3-state Potts model on the square lattice, with J₁, J₂, J₄, J₅ and J₆

The infinite square lattice consists of the integer points (x, y), with metric R² = x² + y². Each site has one of 3 colours s, and H = Σ J δ(sᵢ, sⱼ), counting each pair once, with couplings labelled by symmetry class.

class | R² | example | pairs per site
1 | 1 | (0,0) to (1,0) | 2
2 | 2 | (0,0) to (1,1) | 2
4 | 5 | (0,0) to (2,1) | 4
5 | 8 | (0,0) to (2,2) | 2
6 | 9 | (0,0) to (3,0) | 2

Bound the ground-state energy per site, E₀, for (J₁, J₂, J₄, J₅, J₆) = (10, 9, −9, −4, 6), (5, 4, −1, 2, 2) and (−20, 15, 2, 8, 8).

With spatial averages P = ⟨δ(sᵢ, sⱼ)⟩, the energy per site is E = 2J₁P₁ + 2J₂P₂ + 4J₄P₄ + 2J₅P₅ + 2J₆P₆. An inequality that holds in every state of a small cluster can be averaged over all the cluster's symmetry images. That makes it a linear constraint on these moments in any configuration, periodic or not. Below, a, b, c, … are the values on a cluster's sites, in order, and brackets give the classes of their pairs. Each step adds a constraint that the last optimum violates, and minimizes E again. The steps were picked from a wider search, with the final certificate known.

For (10, 9, −9, −4, 6), E = 20P₁ + 18P₂ − 36P₄ − 8P₅ + 12P₆. Term by term, E ≥ −44 at the moments (P₁, P₂, P₄, P₅, P₆) = (0, 0, 1, 1, 0).
On the triangle a (0,0), b (2,1), c (1,2) [bc in class 2; ab, ac in 4], weights −1, 1, 1 give ⟨Σ N²⟩ = 3 + 2P₂ − 4P₄ ≥ 1, or L₁ = 1 + P₂ − 2P₄ ≥ 0. Here N is the total weight of the sites of one colour, and 3 integers with a given sum have the least Σ N² when as equal as possible. It was −1 at the last optimum; now linear programming gives E ≥ −26 at (0, 0, 1/2, 1, 0).
On the triangle a (0,0), b (1,0), c (2,2) [ab in 1; bc in 4; ac in 5], weights 1, 1, −1 give ⟨Σ N²⟩ = 3 + 2P₁ − 2P₄ − 2P₅ ≥ 1, or L₂ = 1 + P₁ − P₄ − P₅ ≥ 0. It was −1/2; now E ≥ −22 at (0, 0, 1/2, 1/2, 0).
On a (0,0), b (1,0), c (0,1), d (2,2) [ab, ac in 1; bc in 2; bd, cd in 4; ad in 5], weights 1, 1, 1, −1 give ⟨Σ N²⟩ = 4 + 4P₁ + 2P₂ − 4P₄ − 2P₅ ≥ 1+1, or L₃ = 1 + 2P₁ + P₂ − 2P₄ − P₅ ≥ 0. It was −1/2; now E ≥ −18 at (0, 0, 1/2, 0, 0).
On the square a (0,0), b (1,0), c (0,1), d (1,1) [ab, ac, bd, cd in 1; ad, bc in 2], unit weights give ⟨Σ N²⟩ = 4 + 8P₁ + 4P₂ ≥ 4+1+1, or L₄ = −1 + 4P₁ + 2P₂ ≥ 0. It was −1, but (0, 1/2, 3/4, 0, 0) still reaches −18.
On a (−1,−1), b (0,0), c (1,0), d (0,1) [bc, bd in 1; ab, cd in 2; ac, ad in 4], weights −1, 1, 1, 1 give ⟨Σ N²⟩ = 4 + 4P₁ − 4P₄ ≥ 1+1, or L₅ = 1 + 2P₁ − 2P₄ ≥ 0. It was −1/2; now E ≥ −35/2 at (1/8, 1/4, 5/8, 1/4, 0).
On a (0,−1), b (1,0), c (2,0), d (2,1), e (0,2) [bc, cd in 1; ab, bd in 2; ac, be, de in 4; ad, ce in 5; ae in 6], weights −1, 1, 1, 1, −1 give ⟨Σ N²⟩ = 5 + 4P₁ − 6P₄ − 4P₅ + 2P₆ ≥ 1, or L₆ = 2 + 2P₁ − 3P₄ − 2P₅ + P₆ ≥ 0. It was −1/8; now E ≥ −17 at (1/8, 1/4, 5/8, 3/16, 0).
On a (0,−1), b (1,0), c (2,0), d (1,1), e (2,1), f (0,2) [bc, bd, ce, de in 1; ab, be, cd, df in 2; ac, ad, bf, ef in 4; ae, cf in 5; af in 6], weights −1, 1, 1, 1, 1, −1 give ⟨Σ N²⟩ = 6 + 8P₁ − 8P₄ − 4P₅ + 2P₆ ≥ 1+1, or L₇ = 2 + 4P₁ − 4P₄ − 2P₅ + P₆ ≥ 0. It was −3/8, but (1/4, 0, 1/2, 1/2, 0) still reaches −17.
On a (0,−1), b (−1,0), c (2,0), d (1,1), e (0,2), with [ab] for δ(a, b), add these lines, whose means follow the arrows:
  [ab] + [cd] + [de] → 3P₂
  −([ac] + [ad] + [bd] + [be]) → −4P₄
  −[ce] → −P₅
  [ae] + [bc] → 2P₆
Over 3⁵ states the least sum is −2, so L₈ = 2 + 3P₂ − 4P₄ − P₅ + 2P₆ ≥ 0. It was −1/2; now E ≥ −16 at (1/6, 1/6, 7/12, 1/6, 0).
The certificate is E + 16 = 8L₁ + 2L₄ + 3L₇ + 2L₈ + 5P₆, in which no term is negative. From above, a search of periodic cells suggests colour 1 at (1,−1), (−1,0), (0,0), (2,1), (0,2), (1,4); colour 2 at (1,0), (−1,1), (1,2), (2,2), (0,3), (0,4); otherwise colour 3, with periods (3,3), (3,−3) (18-site 3√2×3√2 cell). Per cell 6 of 36, 6 of 36, 42 of 72, 6 of 36 and 0 of 36 pairs are alike, which matches the optimum, so E₀ = −16.
Relative to the ordering energy (a uniformly random configuration’s energy minus this one’s), 2 + 16 = 18, the gap went 156%, 56%, 33%, 11%, 11%, 8.3%, 5.6%, 5.6%, 0, and dropping one constraint reopens it to 4.4% (L₁), 11% (L₄), 5.6% (L₇) or 5.6% (L₈). For general couplings the multipliers are (J₁ − 2J₂ − 8J₄ + 10J₅)/3 on L₁, (J₁ + J₂ + J₄ + J₅)/3 on L₄, (J₁ − 2J₂ − 2J₄ − 2J₅)/6 on L₇, (2J₂ + 2J₄ − J₁ − 4J₅)/3 on L₈ and (J₁ − 2J₂ − 2J₄ + 6J₅ + 4J₆)/2 on P₆. Varying J₅ alone, the proof holds for −17/3 ≤ J₅ ≤ −5/2.

For (5, 4, −1, 2, 2), E = 10P₁ + 8P₂ − 4P₄ + 4P₅ + 4P₆. With L₁ to L₈, E ≥ 1/2 at (1/4, 0, 1/2, 0, 0).
The certificate is E − 1/2 = 2L₁ + (5/2)L₄ + P₂ + 4P₅ + 4P₆. Take colour 1 where 3x + y ≡ 0, 1 mod 6; colour 2 for 2, 3; otherwise colour 3 (6-site cell). Per cell 3 of 12, 0 of 12, 12 of 24, 0 of 12 and 0 of 12 pairs are alike, which matches the optimum, so E₀ = 1/2.
Relative to the ordering energy, 22/3 − 1/2 = 41/6, dropping one constraint reopens the gap to 37% (L₄). Dropping just L₁ costs nothing. The simpler choice of colour 1 where 2x + y ≡ 0 mod 4; colour 2 for 3; otherwise colour 3 (4-site cell) has moments (1/8, 1/4, 5/8, 0, 1/8), so the certificate's nonzero terms are P₂ = 1/4 and P₆ = 1/8, and it lies 1/4 + 4·(1/8) = 3/4 above the lower bound.

For (−20, 15, 2, 8, 8), E = −40P₁ + 30P₂ + 8P₄ + 16P₅ + 16P₆. With L₁ to L₈, E ≥ −40 at (1, 0, 0, 0, 0).
On (0,0), (1,0), (0,1) [ab, ac in 1; bc in 2], weights −1, 1, 1 give ⟨Σ N²⟩ = 3 − 4P₁ + 2P₂ ≥ 1, or L₉ = 1 − 2P₁ + P₂ ≥ 0. It was −1; now E ≥ −20 at (1/2, 0, 0, 0, 0).
On a (0,−2), b (−2,0), c (1,0), d (0,1) [cd in 2; ac, bd in 4; ab in 5; ad, bc in 6], unit weights give ⟨Σ N²⟩ = 4 + 2P₂ + 4P₄ + 2P₅ + 4P₆ ≥ 4+1+1, or L₁₀ = −1 + P₂ + 2P₄ + P₅ + 2P₆ ≥ 0. It was −1; now E ≥ −16 at (1/2, 0, 1/2, 0, 0).
On a (0,−1), b (0,0), c (1,0), d (2,1) [ab, bc in 1; ac, cd in 2; bd in 4; ad in 5], weights 1, −1, 1, 1 give ⟨Σ N²⟩ = 4 − 4P₁ + 4P₂ − 2P₄ + 2P₅ ≥ 1+1, or L₁₁ = 1 − 2P₁ + 2P₂ − P₄ + P₅ ≥ 0. It was −1/2; now E ≥ −14 at (2/3, 1/3, 1/3, 0, 0).
On a (0,−1), b (1,−1), c (−1,0), d (0,0), e (1,0), f (2,0), g (−1,1), k (0,1), l (1,1), m (2,1), o (0,2), p (1,2), add:
  −2([ab] + [cg] + [fm] + [op]) − 7([ad] + [be] + [cd] + [ef] + [gk] + [ko] + [lm] + [lp]) − 9([de] + [dk] + [el] + [kl]) → −100P₁
  7([ae] + [bd] + [ck] + [dg] + [em] + [fl] + [kp] + [lo]) + 4([ac] + [bf] + [go] + [mp]) + 2([dl] + [ek]) → 76P₂
  2([af] + [ag] + [bc] + [bm] + [co] + [fp] + [gp] + [mo]) → 16P₄
  6([am] + [bg] + [cp] + [fo]) → 24P₅
  7([ao] + [bp] + [cf] + [gm]) → 28P₆
Over 3¹² states the least sum is −26, so L₁₂ = 13 − 50P₁ + 38P₂ + 8P₄ + 12P₅ + 14P₆ ≥ 0. It was −5; now E ≥ −32/3 at (17/18, 8/9, 1/18, 0, 0).
On a (1,−1), b (0,0), c (1,0), d (2,0), e (−1,1), f (0,1), g (2,1), k (3,1), l (0,2), m (1,2), o (2,2), p (1,3), add:
  −3([bc] + [bf] + [cd] + [dg] + [fl] + [go] + [lm] + [mo]) − 10([ac] + [ef] + [gk] + [mp]) → −64P₁
  6([ab] + [ad] + [be] + [dk] + [el] + [ko] + [lp] + [op]) → 48P₂
  3([bg] + [bm] + [cl] + [co] + [df] + [dm] + [fo] + [gl]) → 24P₄
  10([ae] + [ak] + [ep] + [kp]) + 5([bo] + [dl]) → 50P₅
  10([am] + [cp] + [eg] + [fk]) → 40P₆
  5([bd] + [bl] + [do] + [lo]) − 10([cm] + [fg]) → 0, in a further class 3, with R² = 4
Over 3¹² states the least sum is −10, so L₁₃ = 5 − 32P₁ + 24P₂ + 12P₄ + 25P₅ + 20P₆ ≥ 0. It was −29/9; now E ≥ −226/23 at (37/46, 14/23, 47/92, 0, 0).
On the sites of L₁₃, add:
  −4([bc] + [bf] + [cd] + [dg] + [fl] + [go] + [lm] + [mo]) − 9([ac] + [ef] + [gk] + [mp]) → −68P₁
  4([ab] + [ad] + [be] + [dk] + [el] + [ko] + [lp] + [op]) → 32P₂
  6([ae] + [ak] + [ep] + [kp]) + 4([bo] + [dl]) → 32P₅
  7([am] + [cp] + [eg] + [fk]) → 28P₆
  4([bd] + [bl] + [do] + [lo]) − 8([cm] + [fg]) → 0, in class 3
Over 3¹² states the least sum is −26, so L₁₄ = 13 − 34P₁ + 16P₂ + 16P₅ + 14P₆ ≥ 0. It was −106/23; now E ≥ −39648/4111 at (3971/8222, 798/4111, 1817/4111, 81/4111, 0).
On the sites of L₁₂, add:
  −2([ab] + [cg] + [fm] + [op]) − 6([ad] + [be] + [cd] + [de] + [dk] + [ef] + [el] + [gk] + [kl] + [ko] + [lm] + [lp]) → −80P₁
  6([ae] + [bd] + [ck] + [dg] + [em] + [fl] + [kp] + [lo]) + 5([ac] + [bf] + [go] + [mp]) → 68P₂
  3([af] + [ag] + [bc] + [bm] + [co] + [fp] + [gp] + [mo]) → 24P₄
  7([am] + [bg] + [cp] + [fo]) → 28P₅
  9([ao] + [bp] + [cf] + [gm]) → 36P₆
Over 3¹² states the least sum is −14, so L₁₅ = 7 − 40P₁ + 34P₂ + 12P₄ + 14P₅ + 18P₆ ≥ 0. It was −573/4111; now E ≥ −23132/2409 at (109/219, 502/2409, 340/803, 5/2409, 191/4818).
On a cluster of 12 sites, optimized weights (not listed), checked on all 3¹² states, give L₁₆ = 12 − 58P₁ + 50P₂ + 10P₄ + 19P₅ + 22P₆ ≥ 0. It was −1046/803; now E ≥ −131012/13863 at (8519/13863, 5158/13863, 1091/4621, 839/13863, 1925/27726).
The certificate is E + 131012/13863 = (4319/13863)L₁₂ + (3268/13863)L₁₃ + (2069/13863)L₁₄ + (1748/13863)L₁₅ + (1616/13863)L₁₆. Take colour 1 where 4x − y ≡ 0, 1, 2, 3, 4, 5 mod 18; colour 2 for 6, 7, 8, 9, 10, 11; otherwise colour 3 (18-site cell). Per cell 21 of 36, 12 of 36, 12 of 72, 0 of 36 and 9 of 36 pairs are alike, and the moments are (7/12, 1/3, 1/6, 0, 1/4), so −131012/13863 ≤ E₀ ≤ −8. The gap, (4319/13863)·(4/3) + (3268/13863)·(4/3) + (2069/13863)·2 + (1748/13863)·(3/2) + (1616/13863)·2 = 20108/13863, comes from L₁₂ = 4/3, L₁₃ = 4/3, L₁₄ = 2, L₁₅ = 3/2 and L₁₆ = 2. The search did not close it.
Relative to the ordering energy, 10 + 8 = 18, the gap went 178%, 67%, 44%, 33%, 15%, 10%, 9.1%, 8.9%, 8.1%, and dropping one constraint widens it to 9.9% (L₁₂), 8.7% (L₁₃), 10% (L₁₄) or 8.9% (L₁₆). Dropping another loses only 0.079% (L₁₅) of that energy. The simpler choice of colour 1 where y ≡ 0, 1, 5 mod 9; colour 2 for 3, 4, 8; otherwise colour 3 (9-site cell) has moments (2/3, 1/3, 1/6, 0, 1/2), so the certificate's nonzero terms are L₁₂ = 2/3, L₁₃ = 11/3, L₁₄ = 8/3, L₁₅ = 8/3 and L₁₆ = 8/3, and it lies (4319/13863)·(2/3) + (3268/13863)·(11/3) + (2069/13863)·(8/3) + (1748/13863)·(8/3) + (1616/13863)·(8/3) = 29350/13863 above the lower bound.

The searches whose results were kept took 2 s.